Bounds on two electrons on six charges 3/2 (triangular prism, R = 1.5 bohr) carried over from other molecules

Two electrons move in the continuum around fixed point charges: a right triangular prism with every edge R has X(1), X(2) and X(3) at its base, and X(4), X(5) and X(6) above them in that order, where R = 1.5. In atomic units Ĥ = h₁ + h₂ + 1/r₁₂, with h = −∇²/2 − (3/2)/r_X(1) − (3/2)/r_X(2) − (3/2)/r_X(3) − (3/2)/r_X(4) − (3/2)/r_X(5) − (3/2)/r_X(6). Energies omit the Coulomb energy among the centres, 9·(9/4)/1.5 + 6·(9/4)/2.1213 ≈ 19.864. The point group is D3h, with X(1) at (0.87, 0, −0.75) and the others placed by symmetry. How well do certified results for other charges and sizes bound the energy E of its lowest singlet and triplet, with no new integral?

Bounds are rounded outwards (lower ones down, upper ones up), with L/κ and its weighted sum rounded down and the cost of missing charge up. Percentages come from the printed numbers.

Let another molecule have the certified lower bound L, and fit on some of these centres when enlarged κ times. Scaling gives κT − ΣZ/r + 1/r₁₂ ≥ L/κ with its charges Z, where T is the kinetic energy. Averaging over equivalent placings shares those charges out. From a library of solved molecules of comparable charge and size, a linear program picks some, with weights w that use no more repulsion than Ĥ has (Σw ≤ 1), and leave a share t = 1 − Σwκ ≥ 0 of T. If charges totalling z are missing once w is rounded down, they and tT are bounded like a hydrogenic atom, which costs z²/t for singlets and 5z²/(8t) for triplets. Then E is at least Σ wL/κ less that cost. Each row names a molecule, its charges and the centres that it is put on, and κ is the first two centres' distance here over that in the molecule (rounded up if irrational).

singlets of diatomics | L | κ | Z at X(1) | L/κ | w
Li₂⁴⁺ (3, 3) on X(1), X(5) | −10.670 | 2.12132/3 ≈ 0.70711 | 1 | −15.090 | 0.328
B₂⁸⁺ (5, 5) on X(1), X(5) | −29.508 | 2.12132/2 ≈ 1.06067 | 5/3 | −27.821 | 0.514
C₂¹⁰⁺ (6, 6) on X(1), X(5) | −43.354 | 2.12132/1.5 ≈ 1.41422 | 2 | −30.656 | 0.156
weighted sum |  | 0.99773478 | 449/300 | −24.0319 | 0.998

With z = 6·1/300 and t = 0.00226522, E ≥ −24.0319 − 0.1766 = −24.2085.

singlets of up to four centres | L | κ | Z at X(1) | L/κ | w
B₃¹³⁺ (5, 5, 5) on X(1), X(2), X(5) | −43.979 | 1.5/1 = 1.5 | 2.5 | −29.320 | 1/39
He₄⁶⁺ (2, 2, 2, 2) on X(1), X(2), X(5), X(4) | −9.692 | 1.5/2 = 0.75 | 4/3 | −12.923 | 10/13
Li₄¹⁰⁺ (3, 3, 3, 3) on X(1), X(2), X(5), X(4) | −32.230 | 1.5/0.8 = 1.875 | 2 | −17.190 | 8/39
weighted sum |  | 1 | 1.5 | −14.2188 | 1

No charge is missing, so E ≥ −14.2188.

singlets of up to six centres | L | κ | Z at X(1) | L/κ | w
H₆⁴⁺ (1, 1, 1, 1, 1, 1) on X(1), X(2), X(3), X(4), X(5), X(6) | −8.343 | 1.5/1.25 = 1.2 | 1 | −6.953 | 1/18
H₆⁴⁺ (1, 1, 1, 1, 1, 1) on X(1), X(2), X(3), X(4), X(5), X(6) | −5.795 | 1.5/2 = 0.75 | 1 | −7.727 | 4/9
He₆¹⁰⁺ (2, 2, 2, 2, 2, 2) on X(1), X(2), X(3), X(4), X(5), X(6) | −20.279 | 1.5/1.25 = 1.2 | 2 | −16.900 | 0.5
weighted sum |  | 1 | 1.5 | −12.2705 | 1

No charge is missing, so E ≥ −12.2705. From above, the library's best singlet trial function for this shape, that of He₆¹⁰⁺ (2, 2, 2, 2, 2, 2) on X(1), X(2), X(3), X(4), X(5), X(6), with κ = 1.2, has T ≤ 3.612, 1/r₁₂ ≤ 0.969 and Σ1/r ≥ 2.071 at X(1)/X(2)/X(3)/X(4)/X(5)/X(6), so E ≤ 3.612/1.2² + (0.969 − 9·2.071)/1.2 ≤ −12.216.

triplets of diatomics | L | κ | Z at X(1) | L/κ | w
Li₂⁴⁺ (3, 3) on X(1), X(5) | −10.670 | 2.12132/3 ≈ 0.70711 | 1 | −15.090 | 0.328
B₂⁸⁺ (5, 5) on X(1), X(5) | −29.508 | 2.12132/2 ≈ 1.06067 | 5/3 | −27.821 | 0.514
C₂¹⁰⁺ (6, 6) on X(1), X(5) | −43.352 | 2.12132/1.5 ≈ 1.41422 | 2 | −30.655 | 0.156
weighted sum |  | 0.99773478 | 449/300 | −24.0317 | 0.998

With z = 6·1/300 and t = 0.00226522, E ≥ −24.0317 − 0.1104 = −24.1421.

triplets of up to four centres | L | κ | Z at X(1) | L/κ | w
B₃¹³⁺ (5, 5, 5) on X(1), X(2), X(5) | −43.022 | 1.5/1 = 1.5 | 2.5 | −28.682 | 1/39
He₄⁶⁺ (2, 2, 2, 2) on X(1), X(2), X(5), X(4) | −9.382 | 1.5/2 = 0.75 | 4/3 | −12.510 | 10/13
Li₄¹⁰⁺ (3, 3, 3, 3) on X(1), X(2), X(5), X(4) | −29.341 | 1.5/0.8 = 1.875 | 2 | −15.649 | 8/39
weighted sum |  | 1 | 1.5 | −13.5686 | 1

No charge is missing, so E ≥ −13.5686.

triplets of up to six centres | L | κ | Z at X(1) | L/κ | w
H₆⁴⁺ (1, 1, 1, 1, 1, 1) on X(1), X(2), X(3), X(4), X(5), X(6) | −7.346 | 1.5/1.25 = 1.2 | 1 | −6.122 | 1/18
H₆⁴⁺ (1, 1, 1, 1, 1, 1) on X(1), X(2), X(3), X(4), X(5), X(6) | −5.376 | 1.5/2 = 0.75 | 1 | −7.168 | 4/9
He₆¹⁰⁺ (2, 2, 2, 2, 2, 2) on X(1), X(2), X(3), X(4), X(5), X(6) | −19.023 | 1.5/1.25 = 1.2 | 2 | −15.853 | 0.5
weighted sum |  | 1 | 1.5 | −11.4524 | 1

No charge is missing, so E ≥ −11.4524. From above, the library's best triplet trial function for this shape, that of He₆¹⁰⁺ (2, 2, 2, 2, 2, 2) on X(1), X(2), X(3), X(4), X(5), X(6), with κ = 1.2, has T ≤ 5.025, 1/r₁₂ ≤ 0.715 and Σ1/r ≥ 2.063 at X(1)/X(2)/X(3)/X(4)/X(5)/X(6), so E ≤ 5.025/1.2² + (0.715 − 9·2.063)/1.2 ≤ −11.387.

Solving this system directly shows the losses. In brackets is each bound's distance from the direct upper bound, relative to the ionization energy (the ion's ground energy, from a separate trial function, less this level's upper bound: −6.536 + 12.236 = 5.700 for ¹A₁′, −6.536 + 11.409 = 4.873 for ³A₂″):

spin | direct enclosure | direct, without electron repulsion | carried lower bounds | carried upper bound
singlet | [−12.2366325, −12.2365435] | −13.072 (15%) | −24.2085 (210%), −14.2188 (35%), −12.2705 (0.60%) | −12.216 (0.36%)
triplet | [−11.4096723, −11.4095781] | −12.004 (12%) | −24.1421 (261%), −13.5686 (44%), −11.4524 (0.88%) | −11.387 (0.46%)

The carried bounds alone put the triplet at least 0.7636 above the singlet.